Free energy of a mixed-spin Heisenberg cluster of seven sites

Quantum spins a, b, d, e, f, g of size 1 and c of size 2 have H = ΣJ S·S′ = 2 (a·b + a·f + b·e + b·g + d·e) + a·c + b·c + c·d + c·f + c·g. With ħ and Boltzmann's constant 1, bound F = −T ln Z at T = 3.

Bounds are rounded outwards (lower ones down, upper ones up), and the gaps between them come from the printed numbers.

There are 3⁶ × 5 = 3645 states. With X = S(S + 1) = 2 and 6, the means mₙ of Hⁿ over them are m₁ = 0, m₂ = ΣJ²XX′/3 = (5×4×2² + 5×2×6)/3 = 140/3 and, with three triangles, abc, acf and bcg, m₃ = (2/3)ΣΠ(JX) − ΣJ³XX′/6 = (2/3)(3×48) − 220/6 = 178/3. Exact integer traces give the next ones as 55960/9, 208790/9, 11437024/9, 226959530/27.

Adding angular momenta, 2 b·(a + g) ≥ −6, c·(a + b + d + f + g) ≥ −12, 2 a·f ≥ −4 and 2 e·(b + d) ≥ −6, so H ≥ −28. Parallel spins give the ceiling 20.

Z/3645 is the mean over the spectrum of φ(x) = exp(−(1/3)x), whose derivatives alternate in sign. A Gauss, Radau or Lobatto rule replaces the spectrum by a few weighted nodes with the same first K moments. It fixes none, one or both of those two ends as nodes, and the others are the roots of an orthogonal polynomial. By Hermite's remainder it overestimates Z if it has a node at −28, and otherwise underestimates it.
K = 2: Radau gives (5/89) φ(−28) + (84/89) φ(5/3) ≈ 635.32 + 0.54, so F ≥ −43.969.
   Radau gives (60/67) φ(−7/3) + (7/67) φ(20) ≈ 1.949 + 0.0001, so F ≤ −26.605.
K = 3: Lobatto gives 0.02287 φ(−28) + 0.9069 φ(−59/70) + 0.07023 φ(20) ≈ 258.6 + 1.2 + 9×10⁻⁵, so F ≥ −41.284.
   Gauss, from the roots of 210x² − 267x − 9800, gives 0.54633 φ(−6.2251) + 0.4537 φ(7.497) ≈ 4.3514 + 0.0373, so F ≤ −29.040.
K = 4: Radau, from the roots of 14322x² − 62286x − 594899, gives 0.005935 φ(−28) + 0.6437 φ(−4.627) + 0.3504 φ(8.976) ≈ 67.12 + 3.01 + 0.02, so F ≥ −37.356.
   Radau, from the roots of 103290x² + 403890x − 3571363, gives 0.3769 φ(−8.152) + 0.5958 φ(4.242) + 0.02725 φ(20) ≈ 5.706 + 0.145 + 3×10⁻⁵, so F ≤ −29.903.
K = 5: Lobatto, from the roots of x² + 1.223x − 36.84, gives 0.002341 φ(−28) + 0.4685 φ(−6.712) + 0.5081 φ(5.489) + 0.02104 φ(20) ≈ 26.47 + 4.39 + 0.08 + 3×10⁻⁵, so F ≥ −34.900.
   Gauss, from the roots of x³ − 3.1591x² − 129.22x + 88.092, gives 0.21945 φ(−10.265) + 0.6375 φ(0.6730) + 0.1430 φ(12.75) ≈ 6.720 + 0.509 + 0.002, so F ≤ −30.538.
K = 6: Radau, from the roots of x³ − 6.9153x² − 112.89x + 244.12, gives 0.00080382 φ(−28) + 0.29638 φ(−8.884) + 0.59646 φ(1.990) + 0.10636 φ(13.81) ≈ 9.090 + 5.727 + 0.307 + 0.001, so F ≥ −32.753.
   Radau, from the roots of x³ + 4.62893x² − 98.7683x − 181.188, gives 0.137487 φ(−11.7315) + 0.5810 φ(−1.746) + 0.2693 φ(8.848) + 0.01224 φ(20) ≈ 6.864 + 1.040 + 0.014 + 2×10⁻⁵, so F ≤ −30.810.

Twenty traces took 13 s. Gaps are relative to −T ln 3645 − F, which is 6.42 at the last row's midpoint, and some odd K are skipped.
K | F ≥ | F ≤ | gap
6 | −32.753 | −30.810 | 30%
7 | −31.674 | −30.941 | 11%
8 | −31.239 | −30.997 | 3.8%
9 | −31.081 | −31.015 | 1.0%
10 | −31.042 | −31.022 | 0.31%
12 | −31.0261 | −31.0250 | 0.017%
14 | −31.025214 | −31.025168 | 0.00072%
16 | −31.0251763 | −31.0251747 | 2.5×10⁻⁵%
For the lower bound at K = 6, the bond-by-bond floor −35 gives −34.851, and the floor −18.50 from a certified diagonalization gives −31.388.

The susceptibility has χT = tr M²e^(−H/T)/Z, with M = ΣSᶻ. The same rules bound that trace, on the spectrum weighted by M², and it is divided by the opposite bound on Z. The mean of M² over all states is ΣX/3 = 6, that of M²H is (2/9)ΣJXX′ = 200/9, and higher powers of H give 10276/27, 100028/27, 5356372/81, 219990220/243. With K = 12:
T | F ≥ | F ≤ | χT ≥ | χT ≤
12 | −100.283 | −100.282 | 4.468 | 4.469
6 | −52.779 | −52.778 | 3.442 | 3.443
3 | −31.027 | −31.025 | 2.260 | 2.263
3/2 | −22.88 | −22.41 | 0.95 | 2.21
3/4 | −24.62 | −19.30 | 0.0004 | no useful bound